The Neumann gap of a polyomino of 20 squares

· · A · B · · ·
· C D · E F · ·
· · G · H I J K
L M N O P Q · ·
· · · R · · · ·
· · · S T · · ·

With ∂ψ/∂n = 0 on the boundary of these 20 unit squares, the continuum −∇² has λ₁ = 0. Bound λ₂. Where does the comparison with a graph lose?

Bounds are rounded outwards (lower ones down, upper ones up). Widths come from the printed bounds.

Let m be the mean of ψ on a square. Over adjacent pairs, Σ(m − m′)² ≤ ∫|∇ψ|², and the variance within the squares is at most ∫|∇ψ|²/π². Adding the variances between and within them gives 1/λ₂ ≤ 1/a + 1/π², where a is the gap of the squares' graph Laplacian.

Dropping FI and IQ leaves a tree. Join every pair of squares by its path. By Cauchy–Schwarz, 20/a is at most the largest total length of the paths through one link.

link | smaller side | sizes | each side's summed distances to it | total length
OP | BEFHIJKPQ | 9, 11 | 19, 25 | 9×11 + 11×19 + 9×25 = 533
HP | BEFHIJK | 7, 13 | 11, 37 | 7×13 + 13×11 + 7×37 = 493
NO | ACDGLMN | 7, 13 | 12, 34 | 7×13 + 13×12 + 7×34 = 485
GN | ACDG | 4, 16 | 5, 50 | 4×16 + 16×5 + 4×50 = 344
DG | ACD | 3, 17 | 2, 66 | 3×17 + 17×2 + 3×66 = 283
HI | IJK | 3, 17 | 3, 55 | 3×17 + 17×3 + 3×55 = 267
EH | BEF | 3, 17 | 2, 56 | 3×17 + 17×2 + 3×56 = 253
OR | RST | 3, 17 | 3, 47 | 3×17 + 17×3 + 3×47 = 243
IJ | JK | 2, 18 | 1, 72 | 2×18 + 18×1 + 2×72 = 198
RS | ST | 2, 18 | 1, 64 | 2×18 + 18×1 + 2×64 = 182
MN | LM | 2, 18 | 1, 56 | 2×18 + 18×1 + 2×56 = 166
JK | K | 1, 19 | 0, 90 | 19 + 90 = 109
AD | A | 1, 19 | 0, 84 | 19 + 84 = 103
CD | C | 1, 19 | 0, 84 | 19 + 84 = 103
ST | T | 1, 19 | 0, 82 | 19 + 82 = 101
BE | B | 1, 19 | 0, 74 | 19 + 74 = 93
EF | F | 1, 19 | 0, 74 | 19 + 74 = 93
LM | L | 1, 19 | 0, 74 | 19 + 74 = 93
PQ | Q | 1, 19 | 0, 54 | 19 + 54 = 73

So a ≥ 20/533 and λ₂ ≥ 0.0373. The full Laplacian has the diagonal (1, 1, 1, 3, 3, 2, 2, 3, 4, 2, 1, 1, 2, 3, 3, 3, 2, 2, 2, 1). With 0.0727 taken off it, the pivots are 0.927, 0.927, 0.927, 0.771, 1.85, 1.39, 0.629, 2.18, 2.32, 1.50, 0.259, 0.927, 0.849, 0.161, −3.30, 2.41, 0.040, 1.24, 1.12, 0.034. Only O's is negative, so a > 0.0727 and λ₂ ≥ 0.0721. From above, try a bilinear ψ with these corner values:

  ·   ·  24  24 −18 −18   ·   ·   ·
  ·  22  23  23 −17 −17 −16   ·   ·
  ·  23  20  19 −14 −15 −17 −19 −20
 17  16  14  10  −6 −12 −15 −19 −20
 17  16  13   5  −1 −10 −13   ·   ·
  ·   ·   ·   2   3   3   ·   ·   ·
  ·   ·   ·   3   3   3   ·   ·   ·

Summed from A to T, ∫|∇ψ|² = (6 + 6 + 28 + 76 + 40 + 12 + 384 + 280 + 76 + 64 + 6 + 6 + 40 + 286 + 826 + 420 + 78 + 88 + 4 + 0)/6 = 1363/3, ∫ψ² = (19884 + 11028 + 17434 + 16294 + 8950 + 9510 + 9120 + 5104 + 7870 + 11056 + 13692 + 9804 + 7852 + 4108 + 532 + 2100 + 5664 + 214 + 274 + 324)/36 = 80407/18 and ∫ψ = 3/2. Without its mean, ψ gives λ₂ ≤ 0.102. On triangles of diameter h, Crouzeix–Raviart elements with Liu's correction, and conforming linear ones, give these lower and upper bounds:

h | edges | lower | upper | width/upper | time
1 | 139 | 0.079 | 0.106 | 25% | 10 ms
1/2 | 518 | 0.0861 | 0.0967 | 11% | 20 ms
1/4 | 1996 | 0.0891 | 0.0935 | 4.7% | 50 ms
1/8 | 7832 | 0.0904 | 0.0922 | 2.0% | 0.4 s (also bounding λ₃ to λ₆)

Test each step on an accurate normalized trial state, of energy 0.09127 (uncertified). Its Σ(m − m′)² is 0.0737, which is 81% of that energy. Its means carry 99.3% of the norm, and their Rayleigh quotient on the graph is 0.0742, against a ≈ 0.0728. The largest jumps in m are 0.14 at OP, 0.13 at NO, 0.084 at GN and 0.082 at DG.